Barta and Temple with polynomials for a Coulomb-plus-quadratic potential in a ball

(a) A particle in the unit ball, with ψ = 0 on the boundary, has H = −∇² + V with V = 2r² − 4/r (ħ²/2m = 1). E₀ is its lowest energy. Enclose E₀.
(b) As in (a), with V = 20r² − 4/r.

Bounds are rounded outwards (lower ones down, upper ones up), the second level without V is rounded down, and energy variances are rounded up. Gaps and percentages come from the rounded numbers as printed.

(a) The ground state has no node, so work among radial states. Here ∇²ψ = ψ″ + 2ψ′/r, with weight r².

If ψ > 0 inside, Barta's inequality gives E₀ ≥ inf U, where U = Hψ/ψ.

For ψ = (1 − r)(1 − r + 3r²/8) = 1 − 2r + 11r²/8 − 3r³/8, Hψ = −1/4 − r + 7r²/2 − 4r³ + 11r⁴/4 − 3r⁵/4, and
  (1 − r)(8 − 8r + 3r²)(U + 23/30) = 62/15 − 304r/15 + 1093r²/30 − 343r³/10 + 22r⁴ − 6r⁵ = (r − 1/2)²[(1 − r)[6(r − 5/6)² + 79/30] + 16/5] + (169/30)(r − 7/13)² ≥ 0
so E₀ ≥ −23/30 > −0.7667.

Without V the second level of this sector is 4π² > 39. As for hydrogen, −(1/3)∇² − 4/r ≥ −2²/(1/3) = −12, which leaves 2/3 of the kinetic energy. As
  V + 4/r = 2r² ≥ 0
H's second level is E₁ ≥ 26 − 12 = 14 = ρ. If E₁ ≥ ρ, then (H − E₀)(H − ρ) ≥ 0, so a state of mean energy η < ρ and variance σ² gives Temple's bounds η − σ²/(ρ − η) ≤ E₀ ≤ η.

For ψ = 1 − 2r + 4r²/3 − r³/3, (H + 1)ψ = 1 − 10r/3 + 14r²/3 − 13r³/3 + 8r⁴/3 − 2r⁵/3. Averaging over the normalized measure, ⟨rⁿ⟩ = 3/(n + 3). Then
  ‖ψ‖² = ⟨1 − 4r + 20r²/3 − 6r³ + 28r⁴/9 − 8r⁵/9 + r⁶/9⟩ = 1 − 3 + 4 − 3 + 4/3 − 1/3 + 1/27 = 1/27
  (ψ, (H + 1)ψ) = ⟨1 − 16r/3 + 38r²/3 − 166r³/9 + 56r⁴/3 − 40r⁵/3 + 19r⁶/3 − 16r⁷/9 + 2r⁸/9⟩ = 1 − 4 + 38/5 − 83/9 + 8 − 5 + 19/9 − 8/15 + 2/33 = 8/495
  ‖(H + 1)ψ‖² = ⟨1 − 20r/3 + 184r²/9 − 358r³/9 + 56r⁴ − 536r⁵/9 + 433r⁶/9 − 88r⁷/3 + 116r⁸/9 − 32r⁹/9 + 4r¹⁰/9⟩ = 1 − 5 + 184/15 − 179/9 + 24 − 67/3 + 433/27 − 44/5 + 116/33 − 8/9 + 4/39 = 199/19305
so η = −1 + (8/495)/(1/27) = −31/55 and σ² = (199/19305)/(1/27) − (24/55)² < 0.088. Thus E₀ ≥ −31/55 − 0.088/(14 + 31/55) > −0.5697.

So −0.5697 ≤ E₀ ≤ −0.5636, a gap of 0.054% of the kinetic energy (11.4). Numerically (uncertified) E₀ ≈ −0.56674. On the same scale the lower bounds −0.7667 and −0.5697 miss it by 1.8% and 0.026%, and the upper by 0.028%.

(b) For ψ = (1 − r)(1 − 7r/5 + 3r²/5) = 1 − 12r/5 + 2r² − 3r³/5, Hψ = 4/(5r) − 12/5 − 4r/5 + 112r²/5 − 48r³ + 40r⁴ − 12r⁵, and
  r(5 − 7r + 3r²)(U − 32/15) = 4 − 56r/3 + 44r²/15 + 468r³/5 − 140r⁴ + 60r⁵ = (r − 2/5)²[(r − 9/10)²(16 + 60r) + (8972/825 − 47r/5)] + (588/275)(r − 31/105)² ≥ 0
so E₀ ≥ 32/15 > 2.133.

As for hydrogen, −(1/3)∇² − 4/r ≥ −2²/(1/3) = −12, which leaves 2/3 of the kinetic energy. As
  V + 4/r = 20r² ≥ 0
H's second level is E₁ ≥ 26 − 12 = 14 = ρ.

For ψ = 1 − 9r/4 + 7r²/4 − r³/2, (H − 3)ψ = 1/(2r) − 9/2 + 23r/4 + 67r²/4 − 87r³/2 + 35r⁴ − 10r⁵. Averaging over the normalized measure, ⟨rⁿ⟩ = 3/(n + 3). Then
  ‖ψ‖² = ⟨1 − 9r/2 + 137r²/16 − 71r³/8 + 85r⁴/16 − 7r⁵/4 + r⁶/4⟩ = 1 − 27/8 + 411/80 − 71/16 + 255/112 − 21/32 + 1/12 = 97/3360
  (ψ, (H − 3)ψ) = ⟨1/(2r) − 45/8 + 67r/4 − 69r²/16 − 551r³/8 + 2549r⁴/16 − 693r⁵/4 + 211r⁶/2 − 35r⁷ + 5r⁸⟩ = 3/4 − 45/8 + 201/16 − 207/80 − 551/16 + 7647/112 − 2079/32 + 211/6 − 21/2 + 15/11 = 31/36960
  ‖(H − 3)ψ‖² = ⟨1/(4r²) − 9/(2r) + 26 − 35r − 2579r²/16 + 4953r³/8 − 8715r⁴/16 − 3859r⁵/4 + 11799r⁶/4 − 3380r⁷ + 2095r⁸ − 700r⁹ + 100r¹⁰⟩ = 3/4 − 27/4 + 26 − 105/4 − 7737/80 + 4953/16 − 3735/16 − 11577/32 + 3933/4 − 1014 + 6285/11 − 175 + 300/13 = 1643/22880
so η = 3 + (31/36960)/(97/3360) = 3232/1067 and σ² = (1643/22880)/(97/3360) − (31/1067)² < 2.49. Thus E₀ ≥ 3232/1067 − 2.49/(14 − 3232/1067) > 2.802.

So 2.802 ≤ E₀ ≤ 3.030, a gap of 1.8% of the kinetic energy (13.0). Numerically (uncertified) E₀ ≈ 2.9950. On the same scale the lower bounds 2.133 and 2.802 miss it by 6.6% and 1.5%, and the upper by 0.27%.